Certified correlations of the spin-½ Heisenberg comb with two-spin teeth

Each cell n ∈ ℤ has spins aₙ, bₙ and cₙ of length ½ (ħ = 1), and

H = Σₙ [aₙ·aₙ₊₁ + 2 aₙ·bₙ + 0.75 bₙ·cₙ].

Bound the mean of O = aₙ·cₙ, averaged over n, in every ground state, and then other correlations.

Bounds, including those on probabilities, are rounded outwards (lower ones down, upper ones up). Widths and probabilities come from the printed bounds.

The spectrum of O runs from −0.75 to 0.25. A matrix-product state of bond dimension χ = 48 has energy at most U = −1.6566 per cell. A ground state of H is a trial state for H + tΣₙO, so if that operator's energy is at least L(t), then t⟨O⟩ ≥ L(t) − U.

For t = 1, that operator is the sum of the translates of

K = a₁·a₂ + 2 a₁·b₁ + 0.75 b₁·c₁ + a₁·c₁.

For total spin 1, with a₁ + b₁ and a₁ + b₁ + c₁ of lengths (0, ½), (1, ½) or (1, 3/2), the matrix is [[−3/2, −7√3/48, −√6/6], [−7√3/48, −5/24, −√2/6], [−√6/6, −√2/6, 25/48]]. The sectors of K begin at −(19 + 2√13)/16 ≈ −1.638 for total spin 0, −1.640 for 1 and 1.1875 for 2. So ⟨O⟩ ≥ (−1.640 + 1.6566)/1 ≥ 0.016.

Averaged over translations, any state's density matrix on the consecutive sites a₁, b₁, c₁, a₂, b₂, c₂, a₃, b₃, c₃, a₄, b₄ (written a₁…b₄) has equal marginals on its first and last eight spins. Minimizing the energy over all such matrices, at round values of t picked with hindsight from the optimization below, gives:

t | L(t) | ⟨O⟩
−2 | −2.131 | ≤ 0.238
−1 | −1.890 | ≤ 0.234
−0.5 | −1.774 | ≤ 0.235
0.2 | −1.6258 | ≥ 0.154
0.5 | −1.579 | ≥ 0.155
1 | −1.572 | ≥ 0.084

With t optimized for each side, and shown rounded, the interval closes as follows. Each row rests on separate certificates, which are not printed. At infinite t, H drops out, which leaves a bound on O alone, such as an end of its spectrum. Widths are fractions of the operator's spectral range.

best cluster tried of each length, by L(0) | L(0) | best t (lower, upper) | ⟨O⟩ | width | time
a₁…a₂ | −1.882 | 0.996, −∞ | 0.017 to 0.25 | 23% | 0.03 s
a₁…b₂ | −1.764 | 0.824, −∞ | 0.027 to 0.25 | 22% | 0.05 s
a₁…c₂ | −1.764 | 0.824, −∞ | 0.027 to 0.25 | 22% | 0.07 s
a₁…a₃ | −1.691 | 0.56, −13 | 0.130 to 0.25 | 12% | 0.09 s
c₁…a₄ | −1.679 | 0.476, −5.4 | 0.139 to 0.25 | 11% | 0.1 s
a₁…c₃ | −1.667 | 0.36, −0.85 | 0.153 to 0.235 | 8.2% | 0.2 s
a₁…a₄ | −1.6647 | 0.33, −0.73 | 0.161 to 0.233 | 7.2% | 0.7 s
a₁…b₄ | −1.66451 | 0.3356, −0.71 | 0.162 to 0.232 | 7.0% | 4 s

Without any U, a₁…b₄ allows −0.75 to 0.25; with U = −0.937 (χ = 1), −0.488 to 0.25; with U = −1.593 (χ = 2), 0.045 to 0.25; with U = −1.646 (χ = 4), 0.135 to 0.242; with U = −1.6549 (χ = 8), 0.157 to 0.235.

The same method bounds other means. The last two columns, from the density matrix that gives L(0) and from the trial state, are uncertified.

operator | spectral range | proved on a₁…b₄ | width | at L(0) | trial state
aₙ·aₙ₊₁ | 1 | −0.240 to −0.131 | 11% | −0.185 | −0.169
aₙ·bₙ | 1 | −0.669 to −0.563 | 11% | −0.620 | −0.631
bₙ·cₙ | 1 | −0.403 to −0.232 | 17% | −0.319 | −0.300
cₙ·aₙ₊₁ | 1 | −0.233 to −0.117 | 12% | −0.176 | −0.154
aₙ·cₙ | 1 | 0.162 to 0.232 | 7.0% | 0.203 | 0.195
bₙ·aₙ₊₁ | 1 | 0.093 to 0.159 | 6.6% | 0.128 | 0.119
cₙ·bₙ₊₁ | 1 | 0.107 to 0.179 | 7.2% | 0.148 | 0.130
bₙ·bₙ₊₁ | 1 | −0.163 to −0.073 | 9.0% | −0.118 | −0.110
cₙ·cₙ₊₁ | 1 | −0.445 to −0.255 | 19% | −0.399 | −0.353

These averages over n have consequences. The spins aₙ and bₙ are entangled for at least some n, as −0.563 < −0.25, the limit for separable states, and form a singlet with mean probability 81.3 to 91.9%. The spins cₙ and cₙ₊₁ are entangled for at least some n, as −0.255 < −0.25, and form a singlet with mean probability 50.5 to 69.5%.